Two proposed lower bounds for masses 5, 1 and 4 and charges −1, −1 and 12

In the 3D continuum (ħ = 1), three particles with masses 5, 1 and 4 and charges −1, −1 and 12 have
H = p₁²/10 + p₂²/2 + p₃²/8 + 1/r₁₂ − 12/r₁₃ − 12/r₂₃.
E is the bottom of the spectrum at zero total momentum.
Test these claims.
(a) With reduced masses 20/9 and 0.8, the cross term p₁·p₂ vanishes for s orbitals and the repulsion is positive, so E ≥ −160 − 57.6.
(b) With reduced masses the bare state is exp(−80r₁₃/3 − 9.6r₂₃), where ⟨r₁₂⟩ ≤ 0.1685. Bazley's projection gives E ≥ −217.6 + min(1/0.1685, 43.2).

Final and intermediate bounds are rounded outwards (lower ones down, upper ones up), with their coefficients rounded in the safe direction and the masses around a fixed centre up. The gap comes from the printed bounds.

1. A trial state. Any state's mean energy bounds E from above. Put r₁₂ = x + y, r₁₃ = x + z, r₂₃ = y + z, with volume r₁₂r₁₃r₂₃ dx dy dz. For the weight exp(−αx − βy − γz), let Π = αβγ. In units of 1/Π³, the overlap (the integral of 1) is 2(α + β + γ)(αβ + αγ + βγ) − 4Π, and the integral of 1/r₁₂ is 2α²β² + (α + β + γ)Π. By parts, ψ = e^(−F) has ⟨p²⟩ = ⟨∇²F⟩/2. Take ψ = exp(−r₁₂/2 − 4r₁₃ − r₂₃).
ψ² has (α, β, γ) = (9, 3, 10), Π = 270 and overlap 2·22·147 − 4·270 = 5388. 1/r₁₂ gives 2·27² + 5940 = 7398, 1/r₁₃ gives 2·90² + 5940 = 22140 and 1/r₂₃ gives 2·30² + 5940 = 7740.
Then p₁² gives (1/2)·7398 + 4·22140 = 92259, p₂² gives (1/2)·7398 + 7740 = 11439 and p₃² gives 4·22140 + 7740 = 96300. The kinetic energy is 0.1·92259 + (1/2)·11439 + (1/8)·96300 = 26982.9 and the net attraction is −7398 + 12·22140 + 12·7740 = 351162.
Multiplying the exponents by λ gives ⟨H⟩ ≤ 5.00797λ² − 65.1748λ. At λ ≈ 6.507, E ≤ −65.1748²/(4·5.00797) ≤ −212.04.

2. A bound that holds. Since p₃² = (p₁ + p₂)² = 0.54p₁² − 27p₂²/23 + (50/23)(0.46p₁ + p₂)², the kinetic energy is at least that of masses 2.99 and 1.42 around a fixed centre. Without 1/r₁₂ the ground state is exp(−35.88r₁₃ − 17.04r₂₃), at −215.28 − 102.24 = −317.52, and the next level is 76.68 higher. The bare ground state has ⟨r₁₂⟩ = 3/71.76 + 3/34.08 − (3·35.88² + 7·35.88·17.04 + 3·17.04²)/(2·52.92³) ≤ 0.09943, so by Cauchy–Schwarz 1/r₁₂ is at least 1/0.09943 times its projector. That lifts this one state and leaves the next level where it is.
E ≥ −317.52 + min(1/0.09943, 76.68) ≥ −307.47.

3. The claims.
(a) comes to −217.6, which the bounds here don't decide. The argument fails. The term (1/4)p₁·p₂ takes both signs, and a correlated state can make it negative.
(b) comes to −211.67 (rounded down), and is false: the trial state lies at least 0.37 below it. That state isn't an eigenfunction without repulsion. The term (1/4)p₁·p₂ takes both signs, and a correlated state can make it negative.

Result: −307.47 ≤ E ≤ −212.04. The gap is 45.0% of the trial state's total binding, 212.04.